Ground-state bootstrap of a loop of four Josephson junctions

Superconducting islands 1, 2 and 3 and the ground, 0, are joined by the junctions 1–2 (area 0.75), 1–3 (area 0.5, flux phase π/2), 2–0 and 3–0. A junction of the default area, 1, has capacitance C and Josephson energy 1, in units of e²/2C. H = 4nᵀc⁻¹n + V, where c is the capacitance matrix in units of C, nⱼ = −i ∂/∂φⱼ counts Cooper pairs, with no cut-off, and
  V = −cos φ₂ − cos φ₃ + 0.5 sin(φ₁ − φ₃) − 0.75 cos(φ₁ − φ₂).
Bound the ground energy E₀ on both sides.

Bounds, including derived ones, are rounded outwards (lower ones down, upper ones up). Gaps and growth factors come from the printed numbers.

Here c = [1.25, −0.75, −0.5; −0.75, 1.75, 0; −0.5, 0, 1.5], so the charging energy is 5.25n₁² + 4.5n₁n₂ + 3.5n₁n₃ + 3.25n₂² + 1.5n₂n₃ + 3.25n₃². For an angle θ, write i[H, θ] = 2κm with [θ, m] = i, and V′ = i[m, V]. The stationarity of m sin tθ is the recursion 2κt⟨m cos tθ m⟩ = ⟨V′ sin tθ⟩ − ½κt³⟨cos tθ⟩. For instance, at t = 1:
  θ = φ₁ − φ₃: κ = 5, m = 0.7n₁ + 0.3n₂ − 0.3n₃, V′ = 0.3 sin φ₂ − 0.3 sin φ₃ + 0.5 cos(φ₁ − φ₃) + 0.3 sin(φ₁ − φ₂)
    ⟨m cos θ m⟩ = 0.015⟨cos φ₁⟩ − 0.25⟨cos(φ₁ − φ₃)⟩ + 0.015⟨cos(φ₂ − φ₃)⟩ − 0.015⟨cos(φ₁ + φ₂ − φ₃)⟩ − 0.015⟨cos(φ₁ − 2φ₃)⟩ + 0.015⟨cos(φ₁ − φ₂ − φ₃)⟩ + 0.025⟨sin(2φ₁ − 2φ₃)⟩ − 0.015⟨cos(2φ₁ − φ₂ − φ₃)⟩
  θ = φ₁ − φ₂: κ = 4, m = 0.75n₁ − 0.25n₂ + 0.25n₃, V′ = −0.25 sin φ₂ + 0.25 sin φ₃ + 0.25 cos(φ₁ − φ₃) + 0.75 sin(φ₁ − φ₂)
    ⟨m cos θ m⟩ = (3 + ⟨cos φ₁⟩ − 16⟨cos(φ₁ − φ₂)⟩ − ⟨sin(φ₂ − φ₃)⟩ − ⟨cos(φ₁ − φ₂ + φ₃)⟩ + ⟨cos(φ₁ − φ₂ − φ₃)⟩ − ⟨cos(φ₁ − 2φ₂)⟩ + ⟨sin(2φ₁ − φ₂ − φ₃)⟩ − 3⟨cos(2φ₁ − 2φ₂)⟩)/64

For a real periodic F, H is the local energy ε = (H exp F)/exp F plus a positive form in the operators ∂ⱼ − ∂ⱼF. Take
  F = 0.25 cos φ₂ + 0.25 cos φ₃ − 0.09 sin(φ₁ − φ₃) + 0.16 cos(φ₁ − φ₂)
  ∂₁F = −0.09 cos(φ₁ − φ₃) − 0.16 sin(φ₁ − φ₂)
  ∂₂F = −0.25 sin φ₂ + 0.16 sin(φ₁ − φ₂)
  ∂₃F = −0.25 sin φ₃ + 0.09 cos(φ₁ − φ₃)
  ε = (−21966 − 3200 cos φ₁ + 2700 sin φ₁ − 15000 cos φ₂ − 15000 cos φ₃ + 4000 sin(φ₁ − φ₃) − 8800 cos(φ₁ − φ₂) + 8125 cos 2φ₂ + 3750 cos(φ₂ + φ₃) − 3750 cos(φ₂ − φ₃) + 2304 sin(φ₂ − φ₃) + 8125 cos 2φ₃ − 2700 sin(φ₁ + φ₂ − φ₃) − 2700 sin(φ₁ − 2φ₃) + 3200 cos(φ₁ − φ₂ + φ₃) − 3200 cos(φ₁ − φ₂ − φ₃) + 2700 sin(φ₁ − φ₂ − φ₃) + 3200 cos(φ₁ − 2φ₂) − 1620 cos(2φ₁ − 2φ₃) − 2304 sin(2φ₁ − φ₂ − φ₃) + 4096 cos(2φ₁ − 2φ₂))/80000
A sum of squares proves ε ≥ −0.74, so E₀ ≥ −0.74. With more harmonics,
  F = 0.29 cos φ₂ + 0.29 cos φ₃ − 0.09 sin(φ₁ − φ₃) + 0.16 cos(φ₁ − φ₂) − 0.01 cos 2φ₂ − 0.01 cos 2φ₃
  ε = (−27686 − 3712 cos φ₁ + 3132 sin φ₁ − 3092 cos φ₂ − 3092 cos φ₃ + 256 cos(φ₁ + φ₂) − 216 sin(φ₁ + φ₃) + 4000 sin(φ₁ − φ₃) − 8800 cos(φ₁ − φ₂) + 533 cos 2φ₂ + 5046 cos(φ₂ + φ₃) − 5046 cos(φ₂ − φ₃) + 2304 sin(φ₂ − φ₃) + 533 cos 2φ₃ − 3132 sin(φ₁ + φ₂ − φ₃) − 3132 sin(φ₁ − 2φ₃) + 3712 cos(φ₁ − φ₂ + φ₃) − 3712 cos(φ₁ − φ₂ − φ₃) + 3132 sin(φ₁ − φ₂ − φ₃) + 3712 cos(φ₁ − 2φ₂) − 1508 cos 3φ₂ − 348 cos(2φ₂ + φ₃) + 348 cos(2φ₂ − φ₃) − 348 cos(φ₂ + 2φ₃) + 348 cos(φ₂ − 2φ₃) − 1508 cos 3φ₃ − 1620 cos(2φ₁ − 2φ₃) − 2304 sin(2φ₁ − φ₂ − φ₃) + 4096 cos(2φ₁ − 2φ₂) + 216 sin(φ₁ + 2φ₂ − φ₃) + 216 sin(φ₁ − 3φ₃) − 256 cos(φ₁ − φ₂ + 2φ₃) + 256 cos(φ₁ − φ₂ − 2φ₃) − 216 sin(φ₁ − 2φ₂ − φ₃) − 256 cos(φ₁ − 3φ₂) + 52 cos 4φ₂ + 24 cos(2φ₂ + 2φ₃) − 24 cos(2φ₂ − 2φ₃) + 52 cos 4φ₃)/80000
Now ε ≥ −0.62, so E₀ ≥ −0.62.

At level L, an operator O combines products of up to L of V's exponentials, and of up to L − 1 with one nⱼ. Every state has ⟨O†O⟩ ≥ 0, and the ground state is stationary and has ⟨O†[H, O]⟩ ≥ 0 too. The least and greatest ⟨H⟩ that they allow bound E₀, by exactly checked semidefinite duals. The gap is from the lower bound to the best trial energy, relative to the energy gained from V, −E₀ ≈ 0.392.

L | operators | lower, from ⟨O†O⟩ alone | lower | upper | gap | seconds
1 | 12 | −0.692 | −0.461 | none | 0.17 | 0.1
2 | 62 | −0.4002 | −0.39293 | 1.809 | 0.0013 | 46

Trial states give E₀ ≤ −0.302 (a product state) and E₀ ≤ −0.39243 (all |nⱼ| ≤ 9). The bootstrap's upper bound can't pass about 0.53, the ground energy with n shifted by (1/3, 1/3, 1/3), whose commutators are the same. With constraints left out at level 2:

restriction | lower | distance from the best trial energy grows by
only multiples of one term's angle | −0.3977 | ×11
⟨O†[H, O]⟩ ≥ 0 only at level 1, stationarity kept | −0.3986 | ×12
no new operator uses φ₁ − φ₂ | −0.4000 | ×15

The constraints bound other means too. The last two columns are uncertified.

mean of | certified at level 2, with ⟨H⟩ ≤ the trial energy | an optimum of ⟨O†O⟩ ≥ 0 at level 1 | product state
cos(φ₁ − φ₂) | [0.1814, 0.1899] | 0.32 | 0.013
sin(φ₁ − φ₃) | [−0.1063, −0.0996] | −0.22 | −0.0084
cos φ₂ | [0.283, 0.296] | 0.42 | 0.29
cos φ₃ | [0.283, 0.296] | 0.42 | 0.29

With a flux phase of 0 on junction 1–3 instead, level 2 and a trial state put E₀ in [−0.40580, −0.40490], lower by at least 0.0119. With a flux phase of π on junction 1–3 instead, level 2 and a trial state put E₀ in [−0.38013, −0.37977], higher by at least 0.0123. Second-order perturbation theory gives −0.4030, which is provably too low.